Magnetization steps of spins 1/2 on a polyhedron of 8 triangles and 10 quadrilaterals

All 16 sites have spin s = 1/2. H = Σ J Sᵢ·Sⱼ over 32 bonds:
J = 1 on the path 1–2–…–16, 1–5, 1–7, 2–8, 2–11, 3–5, 3–11, 4–12, 4–16, 5–16, 6–15, 7–9, 7–14, 8–11, 9–14, 10–13, 13–15, 13–16
Bound the lowest energy E(S) of each total spin. With M the total Sᶻ, which M are provably the ground state's in H − hM?

Bounds on E(S) are rounded outwards (lower ones down, upper ones up), and the largest ε is rounded up. Gaps, steps and percentages come from the printed numbers.

The polarized state has E(8) = 32×0.25 = 8. A magnon Σ uᵢS⁻ᵢ lowers this by ε if εuᵢ = Σⱼ J sⱼ(uᵢ − uⱼ). Here Σⱼ J sⱼ is 1.5 on {1,6,10,12}, 2 on {2,3,4,8,9,14,15,16} and 2.5 on {5,7,11,13}, which leads to ε(ε − 3/2)²(ε − 2)(ε − 3)²(ε² − (7/2)ε + 2)²(ε³ − 6ε² + (41/4)ε − 5)(ε³ − 8ε² + (81/4)ε − 16) = 0. The largest ε is the top root of ε³ − 8ε² + (81/4)ε − 16, just under 3.6715. Magnons are bosons whose hard cores and SᶻSᶻ repulsion (J > 0) only raise the energy, so E(8 − k) ≥ 8 − 3.6715k, and ε is the saturation field.

For S = 5, split H − (53/14)M into solvable pieces and their symmetry images, whose minima add up to a lower bound. S(A) sums the spins on the sites A, and a ⊗ b → c gives the sizes of two spins and of their sum. M′ is a piece's own M:
  (6/7) S₁·S₂ − (6/7)M′ is least at 1/2 ⊗ 1/2 → 0: (6/7)×(−3/4) − (6/7)×0 = −9/14; likewise S₄·S₁₂, S₆·S₁₅ and S₉·S₁₀
  (1/7) S₂·S₃ − (1/7)M′ is least at 1/2 ⊗ 1/2 → 0: (1/7)×(−3/4) − (1/7)×0 = −3/28; likewise S₂·S₈, S₃·S₄, S₄·S₁₆, S₈·S₉, S₉·S₁₄, S₁₄·S₁₅ and S₁₅·S₁₆
  (2/7) S₃·S(2,4) − (3/7)M′ is least at 1/2 ⊗ 1 → 1/2: (2/7)×(−1) − (3/7)×(1/2) = −1/2; likewise S₈·S(2,9), S₁₄·S(9,15) and S₁₆·S(4,15)
  (3/7) S₅·S(1,3) − (9/14)M′ is least at 1/2 ⊗ 1 → 1/2: (3/7)×(−1) − (9/14)×(1/2) = −3/4 [8 images]
  (3/7) S₅·S(1,6) − (9/14)M′ is least at 1/2 ⊗ 1 → 1/2: (3/7)×(−1) − (9/14)×(1/2) = −3/4; likewise S₇·S(1,6), S₁₁·S(10,12) and S₁₃·S(10,12)
  (1/4) S(2,3,11)² − (3/4)M′ is least at spin 1/2: (1/4)×(3/4) − (3/4)×(1/2) = −3/16 [8 images]
  (1/14) S(1,3)·S(2,5) − (1/7)M′ is least at 1 ⊗ 1 → 1: (1/14)×(−1) − (1/7)×1 = −3/14 [8 images]
  (1/14) S(1,6)·S(5,7) − (1/14)M′ is least at 1 ⊗ 1 → 0: (1/14)×(−2) − (1/14)×0 = −1/7; likewise S(10,12)·S(11,13)
Bonds in several pieces get their full J: 6/7 + 2×1/14 = 1 on 1–2; 2×3/7 + 2×1/14 = 1 on 1–5; 1/2 + 2/7 + 1/7 + 1/14 = 1 on 2–3; 2×1/2 = 1 on 2–11; 1/2 + 3/7 + 1/14 = 1 on 3–5 (and bonds equivalent by symmetry). The pieces' fields total 6/7 + 4×9/14 + 2×1/7 + 1/14 = 53/14 on 1, 6, 10, 12; 6/7 + 2×3/4 + 2×3/7 + 4×1/7 = 53/14 on 2, 4, 9, 15; 2×3/4 + 2×9/14 + 3/7 + 4×1/7 = 53/14 on 3, 8, 14, 16; 2×3/4 + 3×9/14 + 2×1/7 + 1/14 = 53/14 on 5, 7, 11, 13. Subtract the squares' s(s+1) terms, 9/2. The sum is −4×9/14 − 8×3/28 − 4×1/2 − 8×3/4 − 4×3/4 − 8×3/16 − 8×3/14 − 2×1/7 − 9/2 = −157/7, so at M = S, E(S) ≥ −157/7 + (53/14)S.

A moment bound minimizes ⟨H⟩ requiring only ⟨O†O⟩ ≥ 0 for spin polynomials O of a given degree, and that S² acts as S(S+1) in the moments used. From degree 2 it also uses two facts about a sector's lowest state: ⟨[H, Sᵢ·Sⱼ×Sₖ]⟩ = 0, and ⟨[O, [H, O]]⟩ ≥ 0 for O = Σ c Sᵢ·Sⱼ. At S = 5 the sizes are 23 (<0.1 s) and 772 (1 s) moments. Certified bounds on E(S), with the pieces retuned for each S:
S | multiplets | magnons ≥ | pieces ≥ | degree 1 ≥ | degree 2 ≥ | trial ≤
7 | 15 | 4.328 | 4.166 | −6.383 | 4.321 | 4.329
6 | 104 | 0.657 | 0.333 | −9.359 | 0.789 | 0.923
5 | 440 | −3.015 | −3.500 | −11.875 | −2.278 | −2.061
4 | 1260 | −6.686 | −7.143 | −13.944 | −4.755 | −4.484
3 | 2548 | −10.358 | −9.609 | −15.580 | −6.697 | −6.380
2 | 3640 | −14.029 | −10.750 | −16.795 | −8.154 | −7.864
1 | 3432 | −17.701 | −11.000 | −17.600 | −9.115 | −8.906
0 | 1430 | −21.372 | −11.000 | −18.001 | −9.558 | −9.442

Relative to the spectrum's width, about 8 + 9.442 = 17.442, the worst gaps to the trial energies are 68% for magnons (at S = 0), 19% for pieces (at S = 3), 61% for degree 1 (at S = 7) and 1.8% for degree 2 (at S = 3).

M = S is lowest wherever its trial energy − hS is below the lower bound − hS′ of every other spin S′. That proves these steps below saturation:
  M = 0 between h = 0 and −9.115 + 9.442 = 0.327
  M = 1 between h = −8.906 + 9.558 = 0.652 and −8.154 + 8.906 = 0.752
  M = 5 between h = −2.061 + 4.755 = 2.694 and 0.789 + 2.061 = 2.85
  M = 6 between h = 0.923 + 2.278 = 3.201 and 4.328 − 0.923 = 3.405
  M = 7 between h = 4.329 − 0.789 = 3.54 and 8 − 4.329 = 3.671
The widest of these, at M = 0, spans 8.9% of the saturation field. The table leaves M = 2, 3 and 4 undecided.